Lower bounds from smaller clusters, for charges (−2, +3, +3, −2) of masses (10, 1, 1, 1)

Four point charges move in continuous three-dimensional space, with H = Σ pᵢ²/2mᵢ + Σᵢ<ⱼ qᵢqⱼ/rᵢⱼ and ħ = 1. Particles 1 to 4 have charges −2, +3, +3, −2 and masses 10, 1, 1, 1. E is the bottom of the spectrum, at zero total momentum, with identical particles symmetric in space. Labels such as 12 name groups of particles. Bound E by splitting H.

Bounds are rounded outwards (lower ones down, upper ones up). Gaps, and percentages of them, come from the printed numbers.

If H is split into pieces, E is at least the sum of their ground energies. An attraction −g/r with kinetic energy νk²/2, where the momentum k is conjugate to the separation, has the ground energy −g²/(2ν). An isolated pair has ν = 1/mᵢ + 1/mⱼ:
attracting pairs | g | ν | energy alone
12, 13 | 6 | 1.1 | −16.36
24, 34 | 6 | 2 | −9

Drop the repulsions (14, 23) and divide each particle's kinetic energy equally among its attractions. Rounded down, the pairs get ν₁₂ = ν₁₃ = 0.55; ν₂₄ = ν₃₄ = 1, so E ≥ −½[2 × 36/0.55 + 2 × 36/1] ≥ −101.455. Better, particle 1 gives 0.5 to 12 and 0.5 to 13; 2 gives 0.72 to 12 and 0.28 to 24; 3 gives 0.72 to 13 and 0.28 to 34; 4 gives 0.5 to 24 and 0.5 to 34. Then ν₁₂ = ν₁₃ = 0.77; ν₂₄ = ν₃₄ = 0.78, and E ≥ −½[2 × 36/0.77 + 2 × 36/0.78] ≥ −92.908.

At zero total momentum p₁ can be eliminated, and any combination Σcₙpₙ with cⱼ − cᵢ = 1 (and c₁ = 0) is conjugate to the separation of i and j. A semidefinite program picks
k₁₂ = p₂ + 0.111p₃ + 0.306p₄, ν₁₂ = 0.898
k₁₃ = 0.111p₂ + p₃ + 0.306p₄, ν₁₃ = 0.898
k₂₄ = −0.381p₂ + 0.107p₃ + 0.619p₄, ν₂₄ = 1.213
k₃₄ = 0.107p₂ − 0.381p₃ + 0.619p₄, ν₃₄ = 1.213
To three decimals, Σνk² is 1.099p₂² + 1.099p₃² + 1.098p₄² + 0.201p₂·p₃ + 0.199p₂·p₄ + 0.199p₃·p₄, and twice the kinetic energy is 1.1p₂² + 1.1p₃² + 1.1p₄² + 0.2p₂·p₃ + 0.2p₂·p₄ + 0.2p₃·p₄. Unrounded, the latter minus the former is positive semidefinite. So E ≥ −½[2 × 36/0.898 + 2 × 36/1.213] ≥ −69.768.

A triple can also keep part of a repulsion. Each takes a positive part of the kinetic form, which fixes its three ν (rounded here, with their shares of the isolated values; the rest of each is spent in triples that lack that pair). Its energy is at least inf (hφ)/φ for its Hamiltonian h and any φ > 0 (Barta). Here log φ is a polynomial of 255 terms in compactified distances, and Bernstein expansions verify the infimum. With optimized shares:
123: potential −4.44/r₁₂ − 4.44/r₁₃ + 4.86/r₂₃, with ν₁₂ = 0.7201 (65%), ν₁₃ = 0.7201 (65%), ν₂₃ = 1.0594 (53%). Its pair 12 alone would have −13.69, and the triple is above −13.7921.
124 (and likewise 134): potential −1.56/r₁₂ − 2.34/r₂₄ + 2/r₁₄, with ν₁₂ = 0.3477 (32%), ν₂₄ = 0.6261 (31%), ν₁₄ = 0.0616 (5.6%). Its pair 24 alone would have −4.373, and the triple is above −4.3998.
234: potential −3.66/r₂₄ − 3.66/r₃₄ + 4.14/r₂₃, with ν₂₄ = 1.025 (51%), ν₃₄ = 1.025 (51%), ν₂₃ = 0.038 (1.9%). Its pair 24 alone would have −6.534, and the triple is above −6.8420.
So E ≥ −13.7921 − 2 × 4.3998 − 6.8420 ≥ −29.434.

From above, the separately calculated fragments 12 + 34 give E ≤ −25.363, which 200 correlated Gaussians don't improve. Relative to that energy:
pieces | E ≥ | gap | seconds
pairs, equal shares | −101.455 | 300% | –
pairs, tuned shares | −92.908 | 266% | –
pairs, mixed momenta | −69.768 | 175% | 0.04
triples | −29.434 | 16% | 78
Thus −29.434 ≤ E ≤ −25.363, from the row for triples. Triples close 91% of the gap that pairs leave.

The rest is uncertified. The triples' own trial energies add up to −29.247, so up to about 4.6% of their gap comes from bounding them, and the rest from the splitting. With the repulsions dropped, the best triples would give about −67.4. The last column is the loss, relative to |E|, of the best splitting without that triple and its copies.
triple | loss without it
123 | 42%
124 (×2) | 38%
234 | 32%